Extinction rate of a population with threshold infection, pair annihilation and death by isolation

Each site of an infinite chain is empty (0) or holds a particle (1). Strings of adjacent sites change as follows:
1 → 0 at rate 1
100 → 110, 001 → 011 and 101 → 111 at rate 0.5 each
11 → 00 at rate 0.5
010 → 000 at rate 0.5
Bound the gap α above the empty state: the supremum of the rates at which the mean particle number decays exponentially from every finite start.

Bounds are rounded outwards (lower ones down, upper ones up). Percentages come from the printed bounds.

Let [w] count the occurrences of a pattern w, with * for any site, and let a prime denote the expected rate of change. Empty sites can be eliminated, as in [10] = [1] − [11]. Then
[1]′ = −0.5[1] − [11] − 0.5[1*1]
[11]′ = [1] − 3.5[11] − [111]
[1*1]′ = [11] − 3[1*1] − [111] + [1**1] − [1*11] − [11*1]
[111]′ = [11] + 0.5[1*1] − 5.5[111] − [1111]

Lower bounds. These equations need not close. It is enough to find a combination F, at least a multiple of the particle number, with F′ ≤ −γF in every finite configuration; then α ≥ γ.
- F = [1] has F′ = −0.5[1] − [11] − 0.5[1*1]. On the configurations 1, 11, 101, 111, 1001, 1011, 1101, 1111, −F′/F is 0.50, 1.00, 0.75, 1.33, 0.50, 1.00, 1.00, 1.50. In general −F′ − 0.5F = [11] + 0.5[101] + 0.5[111] ≥ 0, so α ≥ 0.5.
- F = 5[1] − 2[11] = 3[1] + 2[01] has F′ = −4.5[1] + 2[11] − 2.5[1*1] + 2[111]. On the configurations 1, 11, 101, 111, 1001, 1011, 1101, 1111, −F′/F is 0.90, 0.88, 1.15, 0.91, 0.90, 1.08, 1.08, 0.93. In general −F′ − 0.87F = 0.02[1] + 0.13[010] + 2.5[101] + 0.37[111] ≥ 0, so α ≥ 0.87.
- F = 20[1] − 8[11] − 4[1*1] + 3[111] = 11[1] + 5[01] + 4[001] + [011] has F′ = −18[1] + 7[11] + 3.5[1*1] − 4.5[111] − 4[1**1] + 4[1*11] + 4[11*1] − 3[1111]. On the configurations 1, 11, 101, 111, 1001, 1011, 1101, 1111, −F′/F is 0.90, 0.91, 0.90, 0.95, 1.00, 0.91, 0.91, 0.96. In general −F′ − 0.9F = 0.2[11] + 0.1[101] + 0.9[111] + [0111] + 4[1001] ≥ 0, so α ≥ 0.9.

Upper bounds. Ending the process once its particles span more than 3 sites only speeds the decay. The shapes 1, 11, 101, 111 then have the generator G = [[−2.5,1,0,0], [2,−3.5,0,1], [3,0,−4.5,0.5], [1,2,1,−5]]. The vector f = (16, 22, 17, 20) has −Gf = (18, 25, 18.5, 23) ≤ 1.15f, so α ≤ 1.15. Widths 2, 4, 6, 9, 12 with f optimized give 1.50, 1.001, 0.930, 0.91655, 0.915651 (the last in 4 s).

An F with F′ ≥ −γF likewise gives α ≤ γ. Linear programs over the patterns up to each length, verified in integers, give:
length | α ≥ | α ≤ | seconds
1 | 0.500 | 2.00 | 0.2
2 | 0.881 | 1.32 | 0.2
3 | 0.9082 | 1.03 | 0.2
4 | 0.91509 | 0.955 | 0.2
5 | 0.91550 | 0.931 | 0.3
6 | 0.915570 | 0.9214 | 0.7
8 | 0.915580 | 0.91648 | 11

So 0.915580 ≤ α ≤ 0.915651, a width of 0.0078% of the upper bound. Counts of single sites reach 55% of the upper bound.